Is there a gap in a weighted Fredkin chain?

Each site of an infinite chain has the states |u⟩, |d⟩, and H = Σhᵢ, where hᵢ acts on 3 consecutive sites as P₁ + 2P₂, with orthogonal projectors on
P₁: |udu⟩ − 2|uud⟩
P₂: |dud⟩ − 3|udd⟩
Bound Δ, the infimum of the positive spectrum over all finite defects and domain walls between zero-energy states.

All bounds are rounded outwards (lower ones down, upper ones up). The percentage width comes from the printed bounds.

The moves conserve the count N(d). Up to period 3, the repeating patterns on which no term acts are u and d.

Upper bounds. H maps a finite defect in such patterns only to other shapes and positions of it, and any positive level among these is at least Δ (z is the Bloch phase per step, tried at ±1). A search of hundreds of defects for low levels gave these examples:
- …ddd u ddd… only hops, in steps of 1. On it 5H = 10 − 3z − 3z⁻¹. At z = 1 this is 4/5.
- …uuu d uuu… only hops, in steps of 1. On it 5H = 5 − 2z − 2z⁻¹. At z = 1 this is 1/5.
- …ddd uudd uuu… reaches more than 1000 shapes. Keeping 3, 10, 40, 200, 1000 of them, always adding the narrowest neighbour (widths up to 5, 6, 8, 15, 29), and minimizing ⟨H²⟩/⟨H⟩, which ignores zero modes, gives Δ ≤ 1.02, 0.560, 0.115, 0.009403, 0.00936605.

On 4 sites, h₁+h₂ splits the strings on which it acts into connected classes:
uuud uudu uduu: [[4,−2,0], [−2,5,−2], [0,−2,1]]/5, eigenvalues 0, 3/5, 7/5
uudd udud: [[13,−5], [−5,2]]/5, characteristic polynomial 25x² − 75x + 1, eigenvalues (15 − √221)/10, (15 + √221)/10
uddu duud dudu: [[9,0,−3], [0,4,−2], [−3,−2,2]]/5, characteristic polynomial x(25x² − 75x + 49), eigenvalues 0, (15 − √29)/10, (15 + √29)/10
uddd dudd ddud: [[9,−3,0], [−3,10,−3], [0,−3,1]]/5, eigenvalues 0, 7/5, 13/5

On 5 sites, h₁+h₂+h₃ has these classes:
uuuud uuudu uuduu uduuu: [[4,−2,0,0], [−2,5,−2,0], [0,−2,5,−2], [0,0,−2,1]]/5, characteristic polynomial x(x − 1)(25x² − 50x + 17), eigenvalues 0, (5 − 2√2)/5, 1, (5 + 2√2)/5
uuudd uudud uuddu uduud ududu: [[13,−5,0,0,0], [−5,6,0,−2,0], [0,0,13,0,−5], [0,−2,0,5,−2], [0,0,−5,−2,3]]/5, characteristic polynomial 3125x⁵ − 25000x⁴ + 67250x³ − 68125x² + 21120x − 226, eigenvalues 0.0111, 0.530, 1.30, 3.02, …
uuddd ududd uddud duudd dudud: [[13,−5,0,0,0], [−5,11,−3,0,0], [0,−3,10,0,−3], [0,0,0,13,−5], [0,0,−3,−5,3]]/5, eigenvalues 0.0122, 1.17, 2.22, 3.06, …
udduu duuud duudu duduu: [[9,0,0,−3], [0,4,−2,0], [0,−2,5,−2], [−3,0,−2,2]]/5, characteristic polynomial x(25x³ − 100x² + 120x − 41), eigenvalues 0, 0.586, 1.37, 2.04
udddu duddu dduud ddudu: [[9,−3,0,0], [−3,10,0,−3], [0,0,4,−2], [0,−3,−2,2]]/5, characteristic polynomial x(25x³ − 125x² + 190x − 89), eigenvalues 0, 0.944, 1.44, 2.61
udddd duddd ddudd dddud: [[9,−3,0,0], [−3,10,−3,0], [0,−3,10,−3], [0,0,−3,1]]/5, characteristic polynomial x(x − 2)(25x² − 100x + 82), eigenvalues 0, (10 − 3√2)/5, 2, (10 + 3√2)/5

Lower bounds. Let εₘ be the least nonzero level of m consecutive terms with open ends. Terms more than 2 apart commute, so their products are ≥ 0, and ‖h‖ ≤ 2. Squaring the block and adding its translates, as Knabe did, then gives Δ ≥ (mεₘ − 2² × 2)/(m − 2), which no length below makes positive. More flexibly, a semidefinite program makes Σᵢⱼhᵢhⱼ/(m − |i − j|) − γΣhᵢ/m + Y⊗1 − 1⊗Y ≥ 0 on the block, where Y acts on the excited states of m − 1 terms, within each class of strings that they connect. Over all translates Y cancels and only distant products are missing, so H² ≥ γH and Δ ≥ γ.
m | largest matrix | εₘ ≥ | in the class of | unknowns in Y | γ | seconds
3 | 5 | 0.0110 | uuudd | 12 | fails (≈ −0.35) | 0.01
4 | 9 | 0.0101 | uudddu | 54 | none | 0.02
5 | 14 | 0.00965 | uuddduu | 200 | 0.009350 | 0.07
6 | 28 | 0.00952 | uuddduuu | 720 | 0.0093630 | 0.2
7 | 48 | 0.00942 | uudddduuu | 2520 | 0.00936540 | 3
8 | 90 | 0.00938 | uudddduuuu | – | not run | 0.05
9 | 165 | 0.00937 | uuddddduuuu | – | not run | 0.1

What mattered at m = 6. Each version of that inequality is limited by a worst block state (uncertified), whose products at distance 0, 1, … add up to about the best γ, in units of its energy. With Y = 0 it has 60, 35, 4, 1, <1, ≈0% of its energy on successive terms, whereas Y forces equal shares.
version | % of its energy in the leading parts of h | products by distance | γ
Y = 0 | P₁: 66, P₂: 34 | 1.339, −1.526, −0.078, 0.0001, ≈0, ≈0 | none
no products beyond distance 2 | P₁: 68, P₂: 32 | 1.3231, −1.3004, −0.0135 | 0.00913
full | P₁: 68, P₂: 32 | 1.3234, −1.3013, −0.0129, 0.0001, ≈0, ≈0 | 0.0093630

So 0.00936540 ≤ Δ ≤ 0.00936605, a width of 0.0069% of the upper bound.